The lowest P° level of four bosons on a centre of charge 10, by projecting the repulsion

Four identical spinless bosons of unit mass and charge −1 move around a fixed charge Z = 10. In the continuum and in atomic units, H = Σᵢ(pᵢ²/2 − 10/rᵢ) + Σᵢ<ⱼ 1/rᵢⱼ. The sector P° has L = 1 and odd parity, with multiplets at E₁ ≤ E₂ ≤ …. Enclose E₁.

Bounds and ranges are rounded outwards (lower ends down, upper ends up), with the blocks' levels rounded down. The shares kept and each step's gap come from the printed numbers.

Without repulsion the orbitals lie at −50/n², and P° begins with 1s³2p at −162.5; 1s³3p at −155.556. So E₁ ≥ −162.5. As Z → ∞ the lowest level becomes 1s³2p. The hydrogenic Slater integrals of 1s³2p, in units of Z, are F⁰ = 5/8 for 1s²; F⁰ = 59/243, G¹ = 112/2187 for 1s2p.

For a projector P on pair functions, Cauchy–Schwarz gives 1/r₁₂ ≥ P(P r₁₂ P)⁻¹P (Bazley). With a single function this replaces ⟨1/r₁₂⟩ by 1/⟨r₁₂⟩. At Z = 10 the six pairs of 1s³2p P° are:
pair | number | ⟨1/r₁₂⟩ | ⟨r₁₂⟩ | share kept
1s² S | 3 | F⁰ = 6.250 | 0.2188 | 73%
1s2p P° | 3 | F⁰ + G¹/3 = 2.599 | 0.5108 | 75%
Summed over pairs, that keeps 19.6 of a repulsion of 26.5.

Let P cover all pairs from 1s, 2p, so that a boson outside this set feels no repulsion. Lower all omitted orbitals of each l to the first of them, written for instance ≥3p (Fox). This comparison Hamiltonian splits into blocks. The inner block, with all four in the set, has two states, starting at −142.864. The others have infinitely degenerate levels. Here are the lowest few, one for each symmetry of the core, which is named by its largest component:
1s³ S + ≥3p: −136.236 − 50/9 ≥ −141.792
1s²2p P° + ≥2s: −103.997 − 50/4 ≥ −116.497
No such block undercuts −142.864, so E₁ ≥ −142.864.

Next we add hydrogenic shells or compact orbitals r^(l+j) exp(−20r), j = 0, 1, …, whose one-boson levels are also replaced by lower bounds. Compact (1,1) means one s and one p in all. At each step E₁ lies above the lesser of the two block columns, and below full CI in the same orbitals, all verified in interval arithmetic. Gaps are relative to 24.464, the best CI energy's rise above −162.5, and times leave out the integrals and the other moves.
step | added | states | inner block's lowest level | lowest other block | CI | gap | seconds | other moves tried, and their gaps
1 | 1s, 2p | 2 | −142.864 | S + ≥3p at −141.792 | −135.960 | 28% | 0.07 | –
2 | compact (1,1) | 20 | −140.139 | S + ≥3p at −139.097 | −136.364 | 15% | 0.02 | 3p: 23%
3 | compact (2,2,1) | 162 | −139.175 | S + ≥3p at −138.268 | −136.916 | 9.2% | 0.07 | 3p: 11%
4 | 3p | 296 | −139.051 | S + ≥4p at −135.835 | −137.762 | 5.3% | 0.1 | compact (3,3,2,1): 6.2%; 3d: 9.1%
5 | compact (3,3,2,1) | 1398 | −138.668 | S + ≥4p at −135.583 | −137.923 | 3.0% | 0.3 | 4p: 5.0%; 3d: 5.2%
6 | compact (5,4,3,2) | 5100 | −138.490 | S + ≥4p at −135.480 | −137.993 | 2.0% | 0.6 | 4p: 2.8%; 3d: 3.0%
7 | compact (7,6,5,4,3) | 42808 | −138.318 | S + ≥4p at −135.386 | −138.036 | 1.2% | 5.5 | 4p: 1.9%; 3d: 2.0%
Thus −138.318 ≤ E₁ ≤ −138.036, from step 7.

These diagnostics are uncertified, and use unrounded values. The last CI state's repulsion of 22.4 comes mainly from the pair symmetries below. The fourth column is the share that the projection misses in each step's own CI state. The last is how far the lowest inner level, whichever state that then is, falls if this symmetry's repulsion is dropped.
symmetry | pairs | repulsion | missed at steps 1–7 | fall
S | 3.00 | 17.2 | 27%, 6.6%, 3.1%, 3.1%, 2.2%, 1.7%, 1.2% | 17.7
P° | 3.00 | 5.21 | 25%, 15%, 7.5%, 3.6%, 1.9%, 1.3%, 0.56% | 6.46
In all 0.24 is missed, 88% of it in S pairs, against a last gap of 0.282. Traces aside, the CI state (in brackets, the inner block's) has 2.999 (2.999) s and 1.001 (1.001) p bosons, and in unscreened orbitals it includes 82% (83%) 1s³2p and 16% (13%) 1s³3p.

The P° continuum starts at the lowest S level of three bosons, which a separate calculation puts in [−132.06, −132.05]. So E₁ is bound by 5.97 to 6.27. With the inner block's next level in place of its lowest, the lower bound on E₂ first clears −138.036 at step 4, with −135.835, and reaches −135.386 at step 7, which proves E₂ − E₁ ≥ 2.650.

Beyond first order, Δ = E₁ + (13/8)Z² − 2.65461Z lies in [−2.365, −2.082]. Projection and CI at other charges give:
Z = 6 (1s, 2p–4p + 25 compact): E₁ in [−44.771, −44.648], Δ in [−2.199, −2.075]
Z = 18 (1s, 2p–3p + 25 compact): E₁ in [−481.366, −480.799], Δ in [−2.649, −2.081]